Lower bounds from spin-reflection positivity for a ring of 11 sites in the attractive Hubbard model

The 11 sites have one orbital each, and the 11 bonds are 1–2–…–11 and 1–11. The Hamiltonian is H = −t Σ hᵢⱼ + U Σ nᵢ↑nᵢ↓, where hᵢⱼ = Σσ (c†ᵢσ cⱼσ + h.c.) hops along a bond. Here t = −1 and U = −2, so energies are in units of |t|.

E(N) is the lowest energy of this finite lattice model with N electrons. We certify E(6) and its even neighbours.

Bounds are rounded outwards (lower ones down, upper ones up), unless marked ≈. Differences and percentages come from the printed numbers.

Every multiplet of 6 electrons has a state with three of each spin. Its amplitudes form a 165×165 matrix W, indexed by the up and down occupations a and b. H acts as L(W) = TW + WT + D∘W, where T is the one-body operator for three spinless fermions, ∘ multiplies entries and D(a, b) = −2a·b. So D is minus a Gram matrix.

Replacing a Hermitian W by |W| can't raise that term and changes no other, so some lowest state has W₀ ⪰ 0 (Lieb). If W ≻ 0 and L(W) ⪰ eW, then E(6) tr(W₀W) = tr(W₀L(W)) ≥ e tr(W₀W). This matrix form of Barta's bound needs only 165×165 factorizations for 27,225 amplitudes. The one-electron levels are −1.919 (twice), −1.310 (twice), −0.285 (twice), 0.831 (twice), 1.683 (twice) and 2. W = 1 has L(W) = 2T − 6, so the lowest three give e ≈ 2×(−5.148) − 6 = −16.296. The best determinant found gives −12.08937 and a converged Lanczos vector −12.79317. Errors below are measured from the latter, as shares of the correlation energy between the two, 0.70380.

The matrix exp(−βT) is a number-projected BCS state, and multiplying its entries by exp(−gD), a Gutzwiller factor, keeps it positive. With tr W² = 1 and δ = 10⁻⁷ added to the diagonal, the largest e and the Rayleigh quotient bracket E(6) (a dash is below −100):

β | g = 0 | g = 0.05 | g = 0.1 | g = 0.2 | g = 0.3
0.3 | [−14.3, −10.4] | [−14.4, −10.1] | [−14.5, −9.8] | [−14.8, −9.3] | [−15.0, −8.8]
0.5 | [−13.52, −11.7] | [−13.67, −11.5] | [−13.9, −11.3] | [−14.1, −10.7] | [−14.4, −10.1]
0.7 | [−22.1, −12.25] | [−13.25, −12.18] | [−13.39, −12.05] | [−13.67, −11.6] | [−14.0, −11.0]
1.5 | [–, −12.41] | [−44, −12.58] | [−20.3, −12.68] | [−13.06, −12.67] | [−13.29, −12.39]
3 | [–, −12.23] | [−55, −12.44] | [−30, −12.60] | [−20.4, −12.727] | [−18.0, −12.59]
10 | [–, −12.11] | [−81, −12.33] | [−53, −12.49] | [−31, −12.65] | [−24, −12.57]

The best lower bound here, at β = 1.5 and g = 0.2, errs by 38%, and the best upper bound, at β = 3 and g = 0.2, by 9.4%. The latter state's own lower bound is worse than that of W = 1. Lanczos vectors grown from W = 1 needn't be positive, so δ is tuned for their lower bounds.

steps | least eigenvalue of W | δ | E(6) ≥ | error | E(6) ≤ | error
4 | −0.03 | 0.1 | −13.93 | 162% | −11.989 | 114%
8 | −0.004 | 0.03 | −13.31 | 73% | −12.747 | 6.6%
12 | −8×10⁻⁴ | 0.003 | −13.02 | 32% | −12.79222 | 0.13%
16 | 10⁻⁴ | 3×10⁻⁴ | −12.8029 | 1.4% | −12.79316 | 0.0014%

After 40 Lanczos steps, W's eigenvalues begin 0.637, 0.637, 0.179, 0.179 and 0.132. With δ = 10⁻⁷ it proves −12.79318 ≤ E(6) ≤ −12.79317, in 0.05 s. Other sectors go the same way.

N | size of W | free electrons | E(N) ≥ | E(N) ≤ | E(N) − E(N − 2)
2 | 11 | −3.838 | −4.4628 | −4.4627 | –
4 | 55 | −7.676 | −8.8667 | −8.8666 | [−4.4040, −4.4038]
6 | 165 | −10.296 | −12.7932 | −12.7931 | [−3.9266, −3.9264]
8 | 330 | −12.916 | −16.5130 | −16.5129 | [−3.7199, −3.7197]
10 | 462 | −13.486 | −19.0762 | −19.0761 | [−2.5633, −2.5631]

So at N = 6 the next pair costs 0.2065 to 0.2069 more than the last, against 0.000 for free electrons.